Raising a 2-RDM bound without knowing the answer: 8 electrons in 8 orbitals of cis-hex-3-ene-1,5-diyne with its C4–C5 bond stretched to 2.40 Å

cis-hex-3-ene-1,5-diyne (C₆H₄, SMILES C#C/C=C\C#C, with its heavy atoms numbered from the left), with its C4–C5 bond stretched from 1.41 to 2.40 Å. Bond lengths in Å: C3–C4 1.34; C5–C6 1.20. We keep 8 electrons in 8 localized RHF/6-31G orbitals, and freeze the other 32. Filled in the mean field: 1 = σ(C3–C4), 2 = σ(C4–C5), 3 = π(C3–C4), 4 = π(C5–C6). Empty: 5 = π*(C3–C4), 6 = π*(C5–C6), 7 = σ*(C4–C5), 8 = σ*(C3–C4).

H = Σ h_pq E_pq + ½ Σ (pq|rs)(E_pq E_rs − δ_qr E_ps), where E_pq = a_p†a_q + b_p†b_q, and a and b annihilate up and down electrons. Our bounds are for this finite model, defined by these rounded integrals, with h_pq = h_qp, (pq|rs) = (qp|rs) = (rs|pq) and all others zero. Repulsion integrals under 10 were replaced by their mean field. All energies are in millihartree.
h11 = −3581, h22 = −2759, h33 = −2707, h44 = −2100, h55 = −2452, h66 = −1815, h77 = −2720, h88 = −2285, h12 = −33, h17 = −45, h18 = 123, h27 = −169, h28 = 49, h34 = −10, h35 = 167, h36 = 35, h45 = −12, h46 = −293, h56 = 22, h78 = 133
(11|11) = 752, (11|22) = 306, (11|33) = 511, (11|44) = 156, (11|55) = 514, (11|66) = 163, (11|77) = 427, (11|88) = 678, (22|22) = 498, (22|33) = 278, (22|44) = 326, (22|55) = 283, (22|66) = 358, (22|77) = 468, (22|88) = 304, (33|33) = 449, (33|44) = 152, (33|55) = 461, (33|66) = 159, (33|77) = 363, (33|88) = 496, (44|44) = 474, (44|55) = 153, (44|66) = 483, (44|77) = 278, (44|88) = 156, (55|55) = 494, (55|66) = 159, (55|77) = 376, (55|88) = 521, (66|66) = 516, (66|77) = 304, (66|88) = 163, (77|77) = 539, (77|88) = 424, (88|88) = 664
(12|12) = 12, (13|13) = 64, (15|15) = 26, (17|17) = 28, (18|18) = 146, (24|24) = 19, (26|26) = 32, (27|27) = 152, (28|28) = 12, (35|35) = 140, (37|37) = 13, (38|38) = 28, (46|46) = 140, (47|47) = 10, (57|57) = 16, (58|58) = 42, (67|67) = 18, (78|78) = 29
(11|12) = −17, (11|17) = −21, (11|27) = 121, (11|28) = −31, (11|36) = −13, (11|46) = 29, (22|12) = 17, (22|17) = 23, (22|18) = −48, (22|27) = −56, (22|28) = 10, (22|35) = −63, (22|46) = 102, (22|78) = −14, (33|27) = 92, (33|28) = −18, (33|36) = −10, (33|46) = 27, (44|17) = 10, (44|18) = −13, (44|27) = −98, (44|28) = 11, (44|35) = −20, (44|45) = 12, (44|78) = −11, (55|27) = 98, (55|28) = −18, (55|36) = −10, (55|46) = 27, (66|17) = 11, (66|18) = −14, (66|27) = −115, (66|28) = 13, (66|35) = −22, (66|45) = 12, (66|78) = −13, (77|12) = 16, (77|17) = 18, (77|18) = −88, (77|27) = 43, (77|35) = −97, (77|46) = 81, (88|12) = −14, (88|17) = −15, (88|27) = 119, (88|28) = −28, (88|36) = −12, (88|46) = 29
(12|17) = 17, (12|18) = −16, (12|35) = −14, (12|78) = −14, (13|25) = −11, (13|58) = 47, (15|38) = 27, (17|28) = −10, (17|78) = −24, (18|27) = −37, (18|28) = −10, (18|35) = 109, (23|57) = −10, (24|26) = 24, (24|47) = −13, (24|67) = −17, (25|57) = 11, (26|47) = −16, (26|67) = −23, (27|28) = −13, (27|35) = −37, (27|46) = −44, (27|78) = 10, (28|35) = −11, (28|78) = 13, (37|57) = −13, (47|67) = 12

We want a good lower bound on the energy E of the lowest singlet, and will compare with a trial state only at the end. The variational 2-RDM (two-electron reduced density matrix) lower bound, or bootstrap, is a semidefinite program. Its unknowns are the one- and two-body moments (expectation values), and it minimizes ⟨H⟩ under conditions that the true state meets. The moments that it finds, the minimizer, need not be those of any state. They can be taken real, and averaged over spin rotations and the changes of orbitals' signs that leave H unchanged. We start with the sum rules ⟨N⟩ = 8, ⟨E_pq N⟩ = 8⟨E_pq⟩ and ⟨S²⟩ = 0, and with ⟨O†O⟩ ≥ 0 for every O that removes two electrons (the P condition), adds two (Q) or moves one (G). At each step we try further conditions, going on to larger ones, up to a limit, if none gains much. We shortlist them by their results, and from that list keep the cheapest that gains at least half as much as the best.

For orbital 1, say, α1 = a1†a1, β1 = b1†b1, α1′ = 1 − α1, n1 = E11, m1 = 2 − n1, S1 is its spin, and s1 projects on single occupation. Numbers are computed in floating point unless they are called proved. Proved bounds are rounded outwards. Unproved energies and gains can be off by 1 in their last digit, as we round them so that they add up. Working uses the printed numbers, an expectation value given without working uses the unrounded moments, and a 0 may be a small number rounded.

Step 1. P, Q and G give −13527.557. We show a few of the moments, rounded, in units of 10⁻⁴.
moment | meaning | minimizer
n7 | electrons in σ*(C4–C5) | 1243
m2 | holes in σ(C4–C5) | 1206
n5 | electrons in π*(C3–C4) | 845
m2n7 | holes in σ(C4–C5) times electrons in σ*(C4–C5) | 2286
m3n5 | holes in π(C3–C4) times electrons in π*(C3–C4) | 1539
m4n6 | holes in π(C5–C6) times electrons in π*(C5–C6) | 1485
S2·S4 | spin correlation of σ(C4–C5) and π(C5–C6) | −69
S5·S8 | spin correlation of π*(C3–C4) and σ*(C3–C4) | −54
S1·S3 | spin correlation of σ(C3–C4) and π(C3–C4) | −54
E72² | a pair from σ(C4–C5) to σ*(C4–C5) | −4298
E64² | a pair from π(C5–C6) to π*(C5–C6) | −3595
E53² | a pair from π(C3–C4) to π*(C3–C4) | −3489

Erdahl's T1 condition is ⟨O†O + OO†⟩ ≥ 0 for any sum O of products of three annihilators. The three-body terms cancel. T2 is like T1, but for products of a creator followed by two annihilators. The negative eigenvalues of the whole T1 matrix, over spin orbitals, add up to −4454 in those units, with most weight on products of the orbitals 246 (13%), 267 (7%), 257 (7%) and 357 (7%). Those of T2 add up to −19891, led by 7†46 (4%), 3†27 (3%), 6†46 (3%) and 2†35 (2%).

To find the numbered tests, we scan thousands of simple inequalities at the minimizer, and pick a few that it breaks, favouring short ones with a large estimated gain.

(1) X = α2′ + α4′ − β6 takes integer values, so X(X − 1) ≥ 0.
⟨½X(X − 1)⟩ = ⟨β6 + α2′α4′ − α2′β6 − α4′β6⟩ = 385 + 44 − 132 − 368 = −71, which is impossible.

(2) This tests the amplitude for moving two electrons from σ(C4–C5) and π*(C5–C6) to π(C5–C6) and σ*(C4–C5) with the T1 operators u = b2a4a6 and v = a4b4a7, writing (u,v) for ⟨u†v + vu†⟩.
(u,u) = ⟨β2α4α6 + β2′α4′α6′⟩ = ⟨α6 + β2′α4′ − β2′α6 − α4′α6⟩ = 385 + 90 − 132 − 374 = −31, which is already impossible
(v,v) = ⟨α4β4α7 + α4′β4′α7′⟩ = ⟨α7 + α4′β4′ − α4′α7 − β4′α7⟩ = 621 + 347 − 55 − 56 = 857
(u,v) = ⟨−a7†b4†b2a6⟩ = −210
For O = 4u + v, (O,O) = 16(−31) + 857 + 8(−210) = −1319, which is impossible.

T2′ extends T2 by letting each of its two squares add its own single annihilators, on any of the same orbitals, to O. Braces limit O to some orbitals. Three sets in braces give the orbitals for each of O's three factors. Doublet or quartet limits O to that spin. We can ask that a few orbitals have a positive reduced density matrix, with only the electron numbers and spins that the other orbitals can complete. Its higher moments are new unknowns, shared with any other condition on those orbitals.
A condition's cost is its number of Lagrange multipliers: one for an equation or inequality, and r(r + 1)/2 for each spin block with r rows, which makes 6304 for P, Q and G. Its least eigenvalue is that of its matrix at the current minimizer, in the moments' units, with a row for each distinct product of operators. Its gain is the rise in the bound when we add it and solve again. A density matrix has a row for each allowed state. Higher moments are chosen to make the least eigenvalue as large as possible, even where kept conditions share them.
To search for good orbitals for a type of condition, we estimate the gains of many choices, solve with up to three of the most promising, and list the best. Other candidates may just take the orbitals of a numbered test. In all we solve with 11 conditions, and list 7.
condition | cost | least eigenvalue | gain
density matrix of {2,4,6} | 105 | −4.9 | 2.100
T1 on {2,4,6,7} | 220 | −96 | 3.452
quartet T2 on {2,6,7,8}†{2,6,7}{4,6,7} | 300 | −75 | 2.833
T2 on {4,6,7} | 423 | −75 | 1.145
T2′ on {4,6,7} | 606 | −75 | 1.149
quartet T1 on {1,2,3,4,6,7,8} | 630 | −66 | 1.299
T2 on {2,4,6,7,8}†{2,4}{6,7} | 1030 | −72 | 3.124
We keep the density matrix of {2,4,6}, and the bound rises to −13525.457.

Step 2. From here on we mostly pick moments that have changed a lot, or that a test below depends on.
moment | meaning | last minimizer | minimizer
m1n8 | holes in σ(C3–C4) times electrons in σ*(C3–C4) | 277 | 279
S1·S3 | spin correlation of σ(C3–C4) and π(C3–C4) | −54 | −58
S1·S5 | spin correlation of σ(C3–C4) and π*(C3–C4) | 31 | 32
S4·S7 | spin correlation of π(C5–C6) and σ*(C4–C5) | 2 | 26
E72 | an electron from σ(C4–C5) to σ*(C4–C5) | 569 | 684

The negative eigenvalues of T1 add up to −4108, led by 257 (5%), 178 (5%), 267 (5%) and 246 (5%). Those of T2 add up to −20740, led by 6†46 (2%), 7†27 (2%), 3†27 (2%) and 5†35 (2%).

(3) The spin of σ(C3–C4) can't pair fully with π(C3–C4) and σ*(C3–C4) at once. They have spin j ≤ 1, and its product with a spin ½ is at least −(j + 1)/2. So S1·(S3 + S8) ≥ −s1.
⟨s1 + S1·S3 + S1·S8⟩ = 75 + (−58) + (−42) = −25, which is impossible.

(4) X = α7 + α8 + β8 − α1′ − β1′ takes integer values, so X(X − 1) ≥ 0.
⟨½X(X − 1)⟩ = ⟨α1′ + β1′ + α1′β1′ − α1′α7 − β1′α7 − α1′α8 − β1′α8 − α1′β8 − β1′β8 + α7α8 + α7β8 + α8β8⟩ = 93 + 93 + 55 − 53 − 61 − 84 − 56 − 56 − 84 + 23 + 38 + 49 = −43, which is impossible.

(5) The spin of π*(C3–C4) can couple to σ(C3–C4) only while that holds one electron, and S1·S5 is −¾ in a singlet and ¼ in a triplet. So S1·S5 ≤ ¼ s1.
⟨¼ s1 − S1·S5⟩ = ¼(75) − 32 = −13.25, which is impossible.

We solve with 22 conditions, and list 12. From a long list like this one we also drop some at random, but never the best of all.
condition | cost | least eigenvalue | gain
(4) alone | 1 | – | 0.107
density matrix of {1,5} | 15 | −6.8 | 0.101
(5) for every choice of orbitals | 56 | – | 0.112
density matrix of {1,3,8} | 105 | −0.88 | 0.195
(3) for every choice of orbitals | 168 | – | 0.187
(4) for every choice of orbitals | 168 | – | 0.120
T1 on {2,4,6,7} | 220 | −70 | 1.388
T1 on {2,7}{6,7}{2,3,4,6,8} | 490 | −72 | 1.512
quartet T1 | 1596 | −32 | 0.896
T1 on {1,2,3,5,7,8} | 2695 | −94 | 3.266
T2′ on {2,4,6,7} | 2928 | −145 | 1.622
T2 on {3,4,6,7,8}†{2,3,7}{5,6,7} | 4475 | −90 | 1.783
We keep T1 on {1,2,3,5,7,8}, and the bound rises to −13522.191.

Step 3.
moment | meaning | last minimizer | minimizer
n6 | electrons in π*(C5–C6) | 773 | 757
m2n5 | holes in σ(C4–C5) times electrons in π*(C3–C4) | 391 | 112
n5n7 | electrons in π*(C3–C4) times electrons in σ*(C4–C5) | 337 | 118
S2·S4 | spin correlation of σ(C4–C5) and π(C5–C6) | −50 | −42
E21 | an electron from σ(C3–C4) to σ(C4–C5) | −16 | 12

The negative eigenvalues of T1 add up to −2777, led by 267 (7%), 467 (7%), 246 (7%) and 247 (6%). Those of T2 add up to −14302, led by 5†36 (4%), 6†46 (3%), 3†45 (3%) and 4†46 (3%).

(6) This tests the amplitude for moving two electrons from σ(C4–C5) and π*(C5–C6) to π(C5–C6) and σ*(C4–C5) with the T2 operators u = b6†a4a6 and v = b7†a2a6.
(u,u) = ⟨α4α6β6′ + α4′α6′β6⟩ = ⟨α6 − α4′α6 + α4′β6 − α6β6⟩ = 379 − 358 + 355 − 353 = 23
(v,v) = ⟨α2α6β7′ + α2′α6′β7⟩ = ⟨α6 − α2′α6 + α2′β7 − α6β7⟩ = 379 − 86 + 516 − 97 = 712
(u,v) = ⟨−a4†b7†b6a2⟩ = −201
For O = 4u + v, (O,O) = 16(23) + 712 + 8(−201) = −528, which is impossible.

(7) This tests the amplitude for moving two electrons from σ(C4–C5) and π*(C5–C6) to π(C5–C6) and σ*(C4–C5) with the T1 operators u = a2b4a6, v = b2a4a6 and w = a4b4a7.
(u,u) = ⟨α2β4α6 + α2′β4′α6′⟩ = ⟨α6 + α2′β4′ − α2′α6 − β4′α6⟩ = 379 + 93 − 86 − 355 = 31
(v,v) = ⟨β2α4α6 + β2′α4′α6′⟩ = ⟨α6 + β2′α4′ − β2′α6 − α4′α6⟩ = 379 + 93 − 87 − 358 = 27
(w,w) = ⟨α4β4α7 + α4′β4′α7′⟩ = ⟨α7 + α4′β4′ − α4′α7 − β4′α7⟩ = 589 + 345 − 78 − 87 = 769
(u,v) = ⟨−a2†b4†b2a4⟩ = −28
(u,w) = ⟨a4†a7†a6a2⟩ = 202
(v,w) = ⟨−a7†b4†b2a6⟩ = −201
For O = 2u − 2v − w, (O,O) = 4(31) + 4(27) + 769 − 8(−28) − 4(202) + 4(−201) = −387, which is impossible.

We solve with 9 conditions, and list 8.
condition | cost | least eigenvalue | gain
(7) alone | 1 | – | 0.646
(7) with any coefficients | 6 | −44 | 0.724
T2 on {6,7}†{6}{2,4} | 46 | −32 | 0.615
quartet T1 | 1596 | −31 | 0.310
T2 on {2,4,6,7} | 2380 | −98 | 1.497
T2′ on {2,4,6,7} | 2928 | −131 | 1.576
T2 on {3,4,6,7,8}†{2,3,7}{5,6,7} | 4475 | −83 | 1.246
T2 on {2,3,4,5,6,7,8}†{2,4,6}{4,6,7} | 5754 | −104 | 1.815
We keep T2 on {2,4,6,7}, and the bound rises to −13520.694.

Step 4.
moment | meaning | last minimizer | minimizer
m4n5 | holes in π(C5–C6) times electrons in π*(C3–C4) | 833 | 605
n6n7 | electrons in π*(C5–C6) times electrons in σ*(C4–C5) | 332 | 191
S3·S6 | spin correlation of π(C3–C4) and π*(C5–C6) | −4 | −35
S6·S7 | spin correlation of π*(C5–C6) and σ*(C4–C5) | −42 | −74
E74² | a pair from π(C5–C6) to σ*(C4–C5) | −66 | −255

The negative eigenvalues of T1 add up to −2049, led by 267 (8%), 246 (7%), 148 (6%) and 467 (6%). Those of T2 add up to −9334, led by 6†46 (3%), 5†35 (3%), 4†46 (2%) and 4†27 (2%).

(8) This tests the amplitude for moving an electron from σ*(C4–C5) to σ*(C3–C4) with the T1 operators u = a2a6a7, v = a2a3a7 and w = a2a6a8.
(u,u) = ⟨α2α6α7 + α2′α6′α7′⟩ = ⟨α2′ − α2′α6 − α2′α7 + α6α7⟩ = 571 − 54 − 538 + 23 = 2
(v,v) = ⟨α2α3α7 + α2′α3′α7′⟩ = ⟨α7 + α2′α3′ − α2′α7 − α3′α7⟩ = 580 + 39 − 538 − 37 = 44
(w,w) = ⟨α2α6α8 + α2′α6′α8′⟩ = ⟨α2′ − α2′α6 − α2′α8 + α6α8⟩ = 571 − 54 − 27 + 44 = 534
(u,v) = ⟨−a6†a3α2′ + a6†a3α7⟩ = −12 + (−11) = −23
(u,w) = ⟨−a8†a7α2′ + a8†a7α6⟩ = −(−60) + 17 = 77
(v,w) = ⟨a6†a8†a7a3⟩ = −15
For O = 7u + 2v − w, (O,O) = 49(2) + 4(44) + 534 + 28(−23) − 14(77) − 4(−15) = −854, which is impossible.

(9) This tests the amplitude for moving two electrons from σ(C4–C5) and π*(C5–C6) to π(C5–C6) and σ*(C4–C5) with the T2 operators u = b4†a4a6, v = b5†a4a6 and w = b2†a4a7.
(u,u) = ⟨α4β4′α6 + α4′β4α6′⟩ = ⟨α4′ − α4′β4′ − α4′α6 + β4′α6⟩ = 361 − 305 − 332 + 327 = 51
(v,v) = ⟨α4β5′α6 + α4′β5α6′⟩ = ⟨α6 + α4′β5 − α4′α6 − β5α6⟩ = 365 + 138 − 332 − 152 = 19
(w,w) = ⟨β2′α4α7 + β2α4′α7′⟩ = ⟨α4′ − β2′α4′ + β2′α7 − α4′α7⟩ = 361 − 70 + 499 − 45 = 745
(u,v) = ⟨b5†b4α4′ − b5†b4α6⟩ = 12 − (−24) = 36
(u,w) = ⟨−a7†b4†b2a6⟩ = −184
(v,w) = ⟨−a7†b5†b2a6⟩ = 10
For O = 4u − 3v + w, (O,O) = 16(51) + 9(19) + 745 − 24(36) + 8(−184) − 6(10) = −664, which is impossible.

We solve with 12 conditions, and list 10.
condition | cost | least eigenvalue | gain
(9) alone | 1 | – | 0.066
T1 on {2}{3,6}{7,8} | 46 | −15 | 0.051
T2 on {2,4,5}†{4}{6,7} | 99 | −25 | 0.072
T2 on {1,3,8} | 423 | −3.6 | 0.049
quartet T2 on {2,3,4,5,6}†{2,3,4,5,6,7}{3,4,5,6,7,8} | 5565 | −45 | 0.473
T2 on {2,3,4,5,6,7,8}†{2,4,6}{4,6,7} | 5754 | −45 | 0.345
T1 on {1,2,3,7}{5,6,7,8}{1,2,4,6,7} | 6768 | −56 | 0.535
T2 on {1,2,3,7,8} | 9150 | −5.9 | 0.134
all of T1 | 15792 | −68 | 1.078
T2 on {2,4,5,6,7}†{2,3,4,5,6}{3,4,5,6,7} | 17385 | −115 | 0.570
We keep all of T1, and the bound rises to −13519.616.

Step 5.
moment | meaning | last minimizer | minimizer
m1 | holes in σ(C3–C4) | 171 | 168
m3 | holes in π(C3–C4) | 817 | 794
S4·S5 | spin correlation of π(C5–C6) and π*(C3–C4) | −38 | −11
S5·S6 | spin correlation of π*(C3–C4) and π*(C5–C6) | 24 | 2
E72² | a pair from σ(C4–C5) to σ*(C4–C5) | −4122 | −4133

The negative eigenvalues of T2 add up to −1998, led by 6†46 (8%), 5†35 (8%), 4†46 (5%) and 3†35 (4%).

(10) This tests the amplitude for moving two electrons from σ(C3–C4) and σ*(C4–C5) to σ(C4–C5) and σ*(C3–C4) with the T2 operators u = b1†a1a8, v = b3†a3a8, w = b2†a1a7 and x = b3†a1a5.
(u,u) = ⟨α1β1′α8 + α1′β1α8′⟩ = ⟨α1′ − α1′β1′ − α1′α8 + β1′α8⟩ = 12
(v,v) = ⟨α3β3′α8 + α3′β3α8′⟩ = ⟨α3′ − α3′β3′ − α3′α8 + β3′α8⟩ = 80
(w,w) = ⟨α1β2′α7 + α1′β2α7′⟩ = ⟨α1′ − α1′β2′ − α1′α7 + β2′α7⟩ = 550
(x,x) = ⟨α1β3′α5 + α1′β3α5′⟩ = ⟨α1′ − α1′β3′ − α1′α5 + β3′α5⟩ = 360
(u,v) = ⟨−a1†b3†b1a3⟩ = −31
(u,w) = ⟨−a8†b2†b1a7⟩ = −40
(u,x) = ⟨−a8†b3†b1a5⟩ = 65
(v,w) = 0
(v,x) = ⟨a3†a8†a5a1⟩ = −135
(w,x) = ⟨−a7†b3†b2a5⟩ = −55
For O = 15u + 4v + w − x, (O,O) = 225(12) + 16(80) + 550 + 360 + 120(−31) + 30(−40) − 30(65) + 8(0) − 8(−135) − 2(−55) = −790, which is impossible.

condition | cost | least eigenvalue | gain
(10) alone | 1 | – | 0.063
T2 on {1,2,3}†{1,3}{5,7,8} | 837 | −3.6 | 0.073
T2 on {1,2,3,7,8} | 9150 | −3.7 | 0.076
quartet T2 on {1,2,3,4,6,7,8}†{1,2,3,5,8}{2,3,4,5,6,7,8} | 15400 | −11 | 0.366
T2 on {2,4,5,6,7}†{2,3,4,5,6}{3,4,5,6,7} | 17385 | −97 | 0.142
T2 on {1,2,3,5,7,8}†{1,3,5,8}{1,2,3,5,7,8} | 22098 | −10 | 0.481
We keep quartet T2 on {1,2,3,4,6,7,8}†{1,2,3,5,8}{2,3,4,5,6,7,8}, and the bound rises to −13519.250.

We stop here, as the conditions' gains have become small next to their total so far.

How much is still missing? The bound has risen by 8.307, while the sum of T2's negative eigenvalues, in units of 10⁻³, has gone from −1989 to −115. But that sum can't see what T2 itself misses, so a small one doesn't mean a small gap. To know, we need an upper bound.
A configuration lists the number of electrons in each orbital. The upper bound comes from a trial state, here the lowest singlet eigenvector, at −13516.737. Its main configurations, with their weights rounded down, are 22220000 87.0%, 20220020 4.1%, 22022000 2.7%, 22200200 2.6%, 21210110 0.80%, 12121001 0.73%. So the gap was 10.820 and is now 2.513, with 77% of it closed.

These five additions cost 36372. Leaving out each addition in turn would lose 0.000, 0.000, 0.027, 0.570 and 0.366. So T1 on {1,2,3,5,7,8}, for one, could now be dropped. For comparison, P, Q and G would leave 2.906 with all of T1 at a cost of 15792, or 0.406 with all of T2′ at a cost of 164856.

For the conditions that we kept, the Lagrange multipliers write H as a constant plus terms with nonnegative expectation values (a sum-of-squares certificate, too long to print). Rounding them and the trial state, checking in exact arithmetic and rounding the result outwards proves −13519.250 ≤ E ≤ −13516.736.
Evaluating the certificate in the trial state shows where the remaining gap is, rounded so as to add up: 0.135 in P, 0.096 in Q, 1.349 in G, 0.001 in the density matrix of {2,4,6}, 0.045 in T2 on {2,4,6,7}, 0.549 in all of T1 and 0.338 in quartet T2 on {1,2,3,4,6,7,8}†{1,2,3,5,8}{2,3,4,5,6,7,8}. The other condition has under 0.001.